Lattice gas on the hexagonal diamond lattice, with a hard core, V₂ and V₂′

The infinite hexagonal diamond lattice has sites (1,0,−1), (0,0,0), (0,0,3), (1,0,4), repeated with periods (1,1,0), (−1,2,0) and (0,0,8), with metric R² = 8x² + 8xy + 8y² + z². Each site has an occupation n = 0 or 1, and H = Σ V nᵢnⱼ, counting each pair once, with couplings labelled by symmetry class. No two particles may form a pair of class 1 or 1′.

class | R² | example | pairs per site
1 | 9 | (1,0,−1) to (0,0,0), Δz = ±1 | 3/2
1′ | 9 | (0,0,0) to (0,0,3), Δz = ±3 | 1/2
2 | 24 | (0,0,0) to (1,1,0), Δz = 0 | 3
2′ | 24 | (0,0,0) to (1,0,4), Δz = ±4 | 3

Bound the least energy per site E₀ at each density θ from 0 to close packing, for (V₂, V₂′) = (−10, 3), (3, −2), (8, 1) and (12, 1).

With spatial averages θ = ⟨n⟩ and P = ⟨nᵢnⱼ⟩, the energy per site is E = 3V₂P₂ + 3V₂′P₂′. An inequality that holds in every state of a small cluster can be averaged over all the cluster's symmetry images. That makes it a linear constraint on these moments in any configuration, periodic or not. Below, a, b, c, … are the values on a cluster's sites, in order, and brackets give the classes of their pairs. Coexisting domains of two structures attain the chord between their points (θ, E). Kanamori's method proves a chord to be E₀ by writing E minus the chord as a sum of nonnegative terms.

For (−10, 3), E = −30P₂ + 9P₂′. A search of periodic cells suggests these structures, with moments (θ, P₂, P₂′):
I: the empty lattice; (0, 0, 0); E = 0
II: particles only where z ≡ 0, 1 mod 6 (12-site cell, space group P6₃/mmc); (1/3, 1/3, 0); E = −10
III: particles only where z ≡ 1 mod 2 (4-site cell, space group P6₃mc); (1/2, 1/2, 1/2); E = −21/2

On the pair a (0,0,0), b (1,1,0) [in class 2], L₁ = ⟨a(1−b)⟩ = θ − P₂ ≥ 0.
Chord I–II is exact, as E + 30θ = 30L₁ + 9P₂′ ≥ 0.
On the triangle a (1,0,−1), b (0,0,0), c (0,0,3) [ab, bc excluded; ac in class 2′], the integer N = a+b+c has ⟨N⟩ = 3θ and ⟨N²⟩ = 3θ + 2P₂′, so (N−1)(N−2) ≥ 0 gives L₂ = 1 − 3θ + P₂′ ≥ 0.
Chord II–III is exact, as E − (−3θ − 9) = 30L₁ + 9L₂ ≥ 0.
On (1,0,−1), (0,0,0) [excluded], L₃ = ⟨(1−a)(1−b)⟩ = 1 − 2θ ≥ 0.
Also 1/2 − θ = (1/2)L₃, so III is close-packed.

So at chemical potential μ the ground state has θ = 1/3 for −30 < μ < −3. A linear program at fixed θ also bounds E₀, starting from the range that the one-site moment leaves each term alone (Fréchet's inequalities). The table gives its bound at the θ of II and III as larger clusters are admitted, and the worst gap there, relative to |E| = 21/2 of III.

θ | 1/3 | 1/2 | gap
each term alone (Fréchet) | −10 | −15 | 43%
plus L on ≤ 2 sites | −10 | −15 | 43%
plus L on ≤ 3 sites | −10 | −21/2 | 0

For (3, −2), E = 9P₂ − 6P₂′. The candidates are:
I: θ = 0, E = 0
IV: particles only at (0,2,−1), (0,0,0), (0,3,3), (2,1,4), with periods (0,0,8), (2,2,0), (−2,4,0) (16-site cell, space group Cmce); (1/4, 0, 1/12); E = −1/2
V: particles only where x + y + 3z ≡ 0, 1 mod 6 (24-site cell, space group Pbcn); (1/3, 1/9, 2/9); E = −1/3
VI: particles only at (0,2,−1), (0,5,−1), (1,6,−1), (0,0,0), (3,0,0), (4,1,0), (0,3,3), (1,4,3), (0,6,3), (1,0,4), (4,0,4), (2,1,4), with periods (1,1,8), (−1,−1,8), (6,−6,0) (32-site cell, space group Cmc2₁); (3/8, 1/6, 1/4); E = 0
III: θ = 1/2, E = 3/2

On the regular tetrahedron a (2,−1,0), b (0,0,0), c (1,1,0), d (1,0,4) [ab, ac, bc in 2; ad, bd, cd in 2′], N = a+b+c−d has ⟨N⟩ = 2θ and ⟨N²⟩ = 4θ + 6P₂ − 6P₂′, so N(N−1) ≥ 0 gives L₄ = θ + 3P₂ − 3P₂′ ≥ 0.
Chord I–IV is exact, as E + 2θ = 2L₄ + 3P₂ ≥ 0.
On the tetrahedron a (1,0,−1), b (2,−1,0), c (0,0,0), d (1,1,0) [ab, ac, ad excluded; bc, bd, cd in 2], N = a+b+c+d has ⟨N⟩ = 4θ and ⟨N²⟩ = 4θ + 6P₂, so (N−1)(N−2) ≥ 0 gives L₅ = 1 − 4θ + 3P₂ ≥ 0.
Chord IV–V is exact, as E − (2θ − 1) = 2L₄ + L₅ ≥ 0.
On the centred tetrahedron a (1,0,−4), b (1,0,−1), c (2,−1,0), d (0,0,0), e (1,1,0) [ab, bc, bd, be excluded; cd, ce, de in 2; ac, ad, ae in 2′], N = b+c+d+e−a has ⟨N⟩ = 3θ and ⟨N²⟩ = 5θ + 6P₂ − 6P₂′, so (N−1)(N−2) ≥ 0 gives L₆ = 1 − 2θ + 3P₂ − 3P₂′ ≥ 0.
Chord V–VI is exact, as E − (8θ − 3) = L₅ + 2L₆ ≥ 0.
On a (1,0,−1), b (0,0,0), c (0,0,3), d (1,0,4) [ab, bc, cd excluded; ac, bd in 2′; ad in a further class 3, with R² = 25], N = a+b+c+d has ⟨N⟩ = 4θ and ⟨N²⟩ = 4θ + 4P₂′ + 2P₃, so (N−1)(N−2) ≥ 0 gives 1 − 4θ + 2P₂′ + P₃ ≥ 0. On a (1,0,−1), b (2,−1,0), c (0,0,0), d (1,1,0), e (1,0,4) [ab, ac, ad excluded; bc, bd, cd in 2; be, ce, de in 2′; ae in 3], N = 2a+b+c+d−e has ⟨N⟩ = 4θ and ⟨N²⟩ = 8θ + 6P₂ − 6P₂′ − 4P₃, so (N−1)(N−2) ≥ 0 gives 1 − 2θ + 3P₂ − 3P₂′ − 2P₃ ≥ 0. Adding these two with weights 2 and 1 cancels P₃ and leaves L₇ = 3 − 10θ + 3P₂ + P₂′ ≥ 0.
Chord VI–III is exact, as E − (12θ − 9/2) = (9/4)L₆ + (3/4)L₇ ≥ 0.
So θ = 1/4 for −2 < μ < 2, θ = 1/3 for 2 < μ < 8 and θ = 3/8 for 8 < μ < 12.

For (8, 1), E = 24P₂ + 3P₂′. The candidates are:
I: θ = 0, E = 0
VII: particles only where 2x + z ≡ 0 mod 5 (20-site cell, space group C2/c); (1/5, 0, 0); E = 0
IV: θ = 1/4, E = 1/4
VIII: particles only at (−2,0,−1), (2,1,−1), (0,0,0), (4,1,3), (1,0,4), (2,1,4), with periods (0,3,0), (1,1,8), (−4,2,8) (20-site cell, space group C2); (3/10, 1/15, 1/10); E = 19/10
IX: particles only at (3,2,−4), (1,3,−4), (3,−1,−1), (4,0,−1), (2,4,−1), (0,0,0), (1,1,0), (2,2,0), (0,3,0), (4,1,3), (−1,2,3), (3,3,3), (1,4,3), (1,0,4), (2,1,4), (0,−1,7), with periods (2,2,8), (2,−4,8), (−4,2,8) (48-site cell, space group C2/c); (1/3, 1/9, 5/36); E = 37/12
X: particles only at (3,0,−5), (0,−1,−4), (1,0,−4), (0,2,−4), (3,2,−4), (−2,0,−1), (0,0,0), (1,1,0), (4,1,0), (2,2,0), (3,0,3), (0,3,3), (1,0,4), (3,2,4), (0,−1,7), (4,0,7), (2,1,7), (0,2,7), (−3,0,8), with periods (5,−1,0), (1,4,0), (0,0,16) (56-site cell, space group P1); (19/56, 5/42, 25/168); E = 185/56
VI: θ = 3/8, E = 19/4
III: θ = 1/2, E = 27/2

Chord I–VII is exact, as E = 24P₂ + 3P₂′ ≥ 0.
On the sites of L₆, N = a+b+c+d+e has ⟨N⟩ = 5θ and ⟨N²⟩ = 5θ + 6P₂ + 6P₂′, so (N−1)(N−2) ≥ 0 gives L₈ = 1 − 5θ + 3P₂ + 3P₂′ ≥ 0.
Chord VII–IV is exact, as E − (5θ − 1) = L₈ + 21P₂ ≥ 0.
Chord IV–VIII is exact, as E − (33θ − 8) = 7L₅ + L₈ ≥ 0.
On the sites of L₆, N = a+2b+c+d+e has ⟨N⟩ = 6θ and ⟨N²⟩ = 8θ + 6P₂ + 6P₂′, so (N−2)(N−3) ≥ 0 gives L₉ = 3 − 11θ + 3P₂ + 3P₂′ ≥ 0.
Chord VIII–IX is not proved: E − ((71/2)θ − 53/6) = 7L₅ + (7/12)L₈ + (5/12)L₉ ≥ 0 falls 1/12 short, at moments (1/3, 1/9, 1/9) for which no structure was found.
Chord IX–X is not proved: E − (37θ − 28/3) = 7L₅ + (1/3)L₈ + (2/3)L₉ ≥ 0 falls 1/12 short, at moments (1/3, 1/9, 1/9) for which no structure was found.
On a cluster of 17 sites, optimized weights (not listed), checked on all 3,103 allowed states, give L₁₀ = 19 − 69θ + 24P₂ + 13P₂′ ≥ 0.
Chord X–VI is not proved: E − ((81/2)θ − 421/40) = (247/40)L₅ + (1/40)L₉ + (9/40)L₁₀ ≥ 0 falls 7/80 short, at moments (7/20, 2/15, 3/20) for which no structure was found.
Chord VI–III is exact, as E − (70θ − 43/2) = (5/4)L₆ + (27/4)L₇ ≥ 0.
So θ = 1/5 for 0 < μ < 5 and θ = 1/4 for 5 < μ < 33. This leaves out the structures next to an unproved chord.

For (12, 1), E = 36P₂ + 3P₂′. The candidates are:
I: θ = 0, E = 0
VII: θ = 1/5, E = 0
IV: θ = 1/4, E = 1/4
VIII: θ = 3/10, E = 27/10
IX: θ = 1/3, E = 53/12
X: θ = 19/56, E = 265/56
VI: θ = 3/8, E = 27/4
III: θ = 1/2, E = 39/2

Chord I–VII is exact, as E = 36P₂ + 3P₂′ ≥ 0.
Chord VII–IV is exact, as E − (5θ − 1) = L₈ + 33P₂ ≥ 0.
Chord IV–VIII is exact, as E − (49θ − 12) = 11L₅ + L₈ ≥ 0.
Chord VIII–IX is not proved: E − ((103/2)θ − 77/6) = 11L₅ + (7/12)L₈ + (5/12)L₉ ≥ 0 falls 1/12 short, at moments (1/3, 1/9, 1/9) for which no structure was found.
Chord IX–X is not proved: E − (53θ − 40/3) = 11L₅ + (1/3)L₈ + (2/3)L₉ ≥ 0 falls 1/12 short, at moments (1/3, 1/9, 1/9) for which no structure was found.
Chord X–VI is not proved: E − ((113/2)θ − 581/40) = (407/40)L₅ + (1/40)L₉ + (9/40)L₁₀ ≥ 0 falls 7/80 short, at moments (7/20, 2/15, 3/20) for which no structure was found.
Chord VI–III is exact, as E − (102θ − 63/2) = (9/4)L₆ + (39/4)L₇ ≥ 0.
So θ = 1/5 for 0 < μ < 5 and θ = 1/4 for 5 < μ < 49. This leaves out the structures next to an unproved chord.

The searches whose results were kept took 1 s.